Weighted cluster bounds for the extended Hubbard model of poly(p-phenylene vinylene)

An infinite chain of C8H6 units is modelled by one π orbital on each of the sites A, B, C, D, E, F, G, L (carbon). Each cell's bonds, with the far end's cell offset in brackets, are of four types:
  α: G–L, with t = 2.6
  β: A–B, A–F, C–D, D–E, with t = 2.4
  γ: B–C, E–F, with t = 2.4
  δ: D–G, L–A(1), with t = 2.2
Coordination numbers are 3 for A and D, and 2 for B, C, E, F, G and L.

  H = Σ_bonds [−t T_ij + V q_i q_j] + Σ_sites (U/2) q_i²,

with T_ij = Σ_σ (c†_iσ c_jσ + h.c.) and q_i = n_i − 1. Here V = 1 and U = 5. Energies are in eV. There is n = 1 electron per site, and e is the ground-state energy per site. How well do clusters of 2 to 8 sites bound e from below?

Bounds are rounded outwards (lower ones down, upper ones up), and levels are rounded down unless marked “about”. Gaps and percentages come from the printed numbers.

Single bonds. Sharing each site's terms equally among its bonds writes H as a sum of two-site operators h.
  α, 1 per cell (1 = G, 2 = L): h = −2.6 T_12 + q_1 q_2 + 1.25(q_1² + q_2²). With N = 0 to 4 electrons the lowest levels are 3.5, −1.35, −4.5039, −1.35 and 3.5.
  β, 4 per cell (1 = A, 2 = B): h = −2.4 T_12 + q_1 q_2 + (5/6) q_1² + 1.25 q_2². The levels are 37/12, −1.3674, −4.2888, −1.3674 and 37/12.
  γ, 2 per cell (1 = B, 2 = C): h = −2.4 T_12 + q_1 q_2 + 1.25(q_1² + q_2²). The levels are 3.5, −1.15, 0.75 − 0.15√1049 ≥ −4.1083, −1.15 and 3.5.
  δ, 2 per cell (1 = D, 2 = G): h = −2.2 T_12 + q_1 q_2 + (5/6) q_1² + 1.25 q_2². The levels are 37/12, −1.1682, −3.8916, −1.1682 and 37/12.
The minima add, so e ≥ [−4.5039 + 4 × (−4.2888) + 2 × (−4.1083) + 2 × (−3.8916)]/8 ≥ −4.7074.

Upper bounds come from trial states. Uncorrelated sites, filled at random so as to minimize just the on-site terms, have energy 0. A Hartree–Fock state with no appreciable local spins and about equal densities on equivalent sites gives e ≤ −2.2332. Matrix-product states of bond dimension 16, 40 and 100 give e ≤ −2.3087, −2.3497 and −2.3534. A gap is the distance from a lower bound to −2.3534, relative to the energy 2.3534 gained over the uncorrelated sites.

Anderson's clusters. Averaging a ground state over the lattice's symmetries keeps its energy and gives equivalent terms equal means. The equivalent sites are A ~ D, B ~ C ~ E ~ F and G ~ L. So if a cluster operator h has the same total coefficient, for each type of term, as one cell of H, then 8e = ⟨h⟩, which is at least the lowest level λ of h over all sectors of particle number and Sᶻ. Particle–hole symmetry makes a chemical potential unnecessary. A cluster's means refer to the lowest state of h, or to a mixture if there are several. Several clusters (I, II, …) may share h, and then their λ add. In equal sharing, each of them counts once for every symmetric copy that it has per cell. The table gives the lower bound on e when each total is shared equally, and when the shares are optimized. Sites are named by position, so B1 is site B of cell 1.
row | sites | shape | bonds | largest sector | equal weights | optimized | gap | seconds
(a) | A0 B0 C0; D0 G0 L0; A0 B0 F0 | path; path; path | 1β 1γ; 1α 1δ; 2β | 9 | −3.1900 | −2.9890 | 27% | 0.3
(b) | C0 D0 G0 L0; A0 B0 C0 F0 | path; path | 1α 1β 1δ; 2β 1γ | 36 | −3.1749 | −2.9104 | 24% | 0.3
(c) | B0 C0 D0 G0 L0; A0 B0 C0 E0 F0 | path; path | 1α 1β 1γ 1δ; 2β 2γ | 100 | −2.7954 | −2.6863 | 14% | 0.5
(d) | B0 C0 D0 G0 L0; C0 D0 E0 G0 L0 | path; tree | 1α 1β 1γ 1δ; 1α 2β 1δ | 100 | −2.7801 | −2.6317 | 12% | 0.7
(e) | B0 C0 D0 E0 G0 L0 | tree | 1α 2β 1γ 1δ | 400 | −2.7561 | −2.5957 | 10% | 0.5
(f) | B0 C0 D0 E0 F0 G0 L0 | tree | 1α 2β 2γ 1δ | 1225 | −2.5080 | −2.4501 | 4.1% | 0.9
(g) | A0 B0 C0 D0 E0 F0 G0 L0 | 6-ring, two dangling sites | 1α 4β 2γ 1δ | 4900 | −2.5417 | −2.4382 | 3.6% | 10
With equal weights (g) loses to some smaller cluster. Optimized, (f) with 7 sites beats every equal-weight row.

Number the sites as listed, from 1. Row (a) has bonds β 12, γ 23 in I, α 23, δ 12 in II and β 12 13 in III. Its optimized weights round to
  h on I = −4.75 T_12 − 4.8 T_23 − 0.12 q_1² + 9.39 q_2² + 0.5 q_3² + 2.43 q_1 q_2 + 2 q_2 q_3.
  h on II = −2.6 T_23 − 4.4 T_12 + 1.56 q_1² + 5.09 q_2² − 0.09 q_3² + q_2 q_3 + 2 q_1 q_2.
  h on III = −4.85(T_12 + T_13)/2 + 3.56 q_1² + 0.11(q_2² + q_3²)/2 + 1.57(q_1 q_2 + q_1 q_3)/2.
With 0, 1, 2, … electrons the lowest levels are about 14.20, −2.75, −10.263, −10.264, −10.263, −2.75, 14.20 on I; 9.56, −1.70, −8.078, −8.075, −8.078, −1.70, 9.56 on II; 5.24, −1.79, −5.572, −5.572, −5.572, −1.79, 5.24 on III. The proved minima give e ≥ [−10.2639 − 8.0780 − 5.5721]/8 ≥ −2.9893. A separate certificate, not shown, has less rounded coefficients, and its own minima over all particle numbers give −2.9890.

Row (d) has bonds α 45, β 23, γ 12, δ 34 in I and α 45, β 12 23, δ 24 in II. Its optimized weights round to
  h on I = −2.5 T_45 − 4.68 T_23 − 4.8 T_12 − 2.21 T_34 + 0.51 q_3² + 0.74 q_1² + 9.11 q_2² + 3.8 q_4² + 0.24 q_5² + 0.5 q_4 q_5 + 2.02 q_2 q_3 + 2 q_1 q_2 + 1.12 q_3 q_4.
  h on II = −0.1 T_45 − 4.92(T_12 + T_23)/2 − 2.19 T_24 + 4.49 q_2² + 0.15(q_1² + q_3²)/2 + 1.06 q_4² − 0.1 q_5² + 0.5 q_4 q_5 + 1.98(q_1 q_2 + q_2 q_3)/2 + 0.88 q_2 q_4.
The levels are about 20.04, 3.48, −5.51, −11.25, −14.40, −14.541, −14.40, −11.25, −5.51, 3.48, 20.04 on I; 8.96, −0.51, −5.66, −6.491, −6.513, −6.512, −6.513, −6.491, −5.66, −0.51, 8.96 on II. The proved minima give e ≥ [−14.5411 − 6.5132]/8 ≥ −2.6318. A separate certificate with less rounded coefficients gives −2.6317.

Row (e) has bonds α 56, β 23 34, γ 12, δ 35. Its optimized weights round to
  h = −2.6 T_56 − 7.29 T_23 − 2.31 T_34 − 4.8 T_12 − 4.4 T_35 + 5 q_3² + 1.58 q_1² + 7.78 q_2² + 0.64 q_4² + 4.21 q_5² + 0.79 q_6² + q_5 q_6 + 2.4 q_2 q_3 + 1.6 q_3 q_4 + 2 q_1 q_2 + 2 q_3 q_5.
The levels are about 29.00, 8.53, −6.72, −13.49, −17.91, −19.61, −20.765, −19.61, −17.91, −13.49, −6.72, 8.53, 29.00. The proved minimum gives e ≥ −20.7651/8 ≥ −2.5957.

Row (f) has bonds α 67, β 23 34, γ 12 45, δ 36. In its certificate, h is the sum over rows of the coefficient times the average of the operators.
operators | equal share | mean at equal shares (uncertified) | optimized coefficient, rounded
q_i² on B, C, E and F, total 10:
  q_1², q_5² | 1/2 | 0.26 | 0.29
  q_2², q_4² | 1/2 | 0.40 | 9.71
q_i² on G and L, total 5:
  q_6² | 1/2 | 0.39 | 4.52
  q_7² | 1/2 | 0.31 | 0.48
The terms that leave no choice add −2.6 T_67 − 9.6(T_23 + T_34)/2 − 4.8(T_12 + T_45)/2 − 4.4 T_36 + 5 q_3² + q_6 q_7 + 4(q_2 q_3 + q_3 q_4)/2 + 2(q_1 q_2 + q_4 q_5)/2 + 2 q_3 q_6.
The levels are about 29.00, 11.22, −2.51, −8.68, −14.05, −16.89, −19.51, −19.601, −19.51, −16.89, −14.05, −8.68, −2.51, 11.22, 29.00. The proved minimum gives e ≥ −19.6007/8 ≥ −2.4501. Equal weights let ⟨q_2²⟩ exceed ⟨q_1²⟩ by 0.14, and the optimum brings both to about 0.38.

Reweighting (f) gains 0.0579, or 37% of its gap at equal weights.

The gap 0.0967 of (f) splits among the terms of H by the difference of their uncertified means:
term | coefficient per site | mean in the bound | in the best trial state | part of the gap
T_ij on α bonds | −0.325 | 1.56390 | 1.64897 | −0.0276
T_ij on β bonds | −1.2 | 1.10582 | 1.18666 | −0.0970
T_ij on γ bonds | −0.6 | 1.43636 | 1.32343 | 0.0678
T_ij on δ bonds | −0.55 | 0.97127 | 0.70885 | 0.1443
q_i² on A and D | 0.625 | 0.41346 | 0.40748 | −0.0037
q_i² on B, C, E and F | 1.25 | 0.37532 | 0.38604 | 0.0134
q_i² on G and L | 0.625 | 0.37728 | 0.36499 | −0.0077
q_i q_j on α bonds | 0.125 | −0.24494 | −0.26010 | −0.0019
q_i q_j on β bonds | 0.5 | −0.13958 | −0.15651 | −0.0085
q_i q_j on γ bonds | 0.25 | −0.21178 | −0.18482 | 0.0067
q_i q_j on δ bonds | 0.25 | −0.11531 | −0.07190 | 0.0109

Result: −2.4382 ≤ e ≤ −2.3534 eV, a gap of 3.6%. The lower bound comes from row (g), by a separate certificate that is not shown. The best mean-field energy found, −2.2332, is too high by 0.1202 to 0.2050.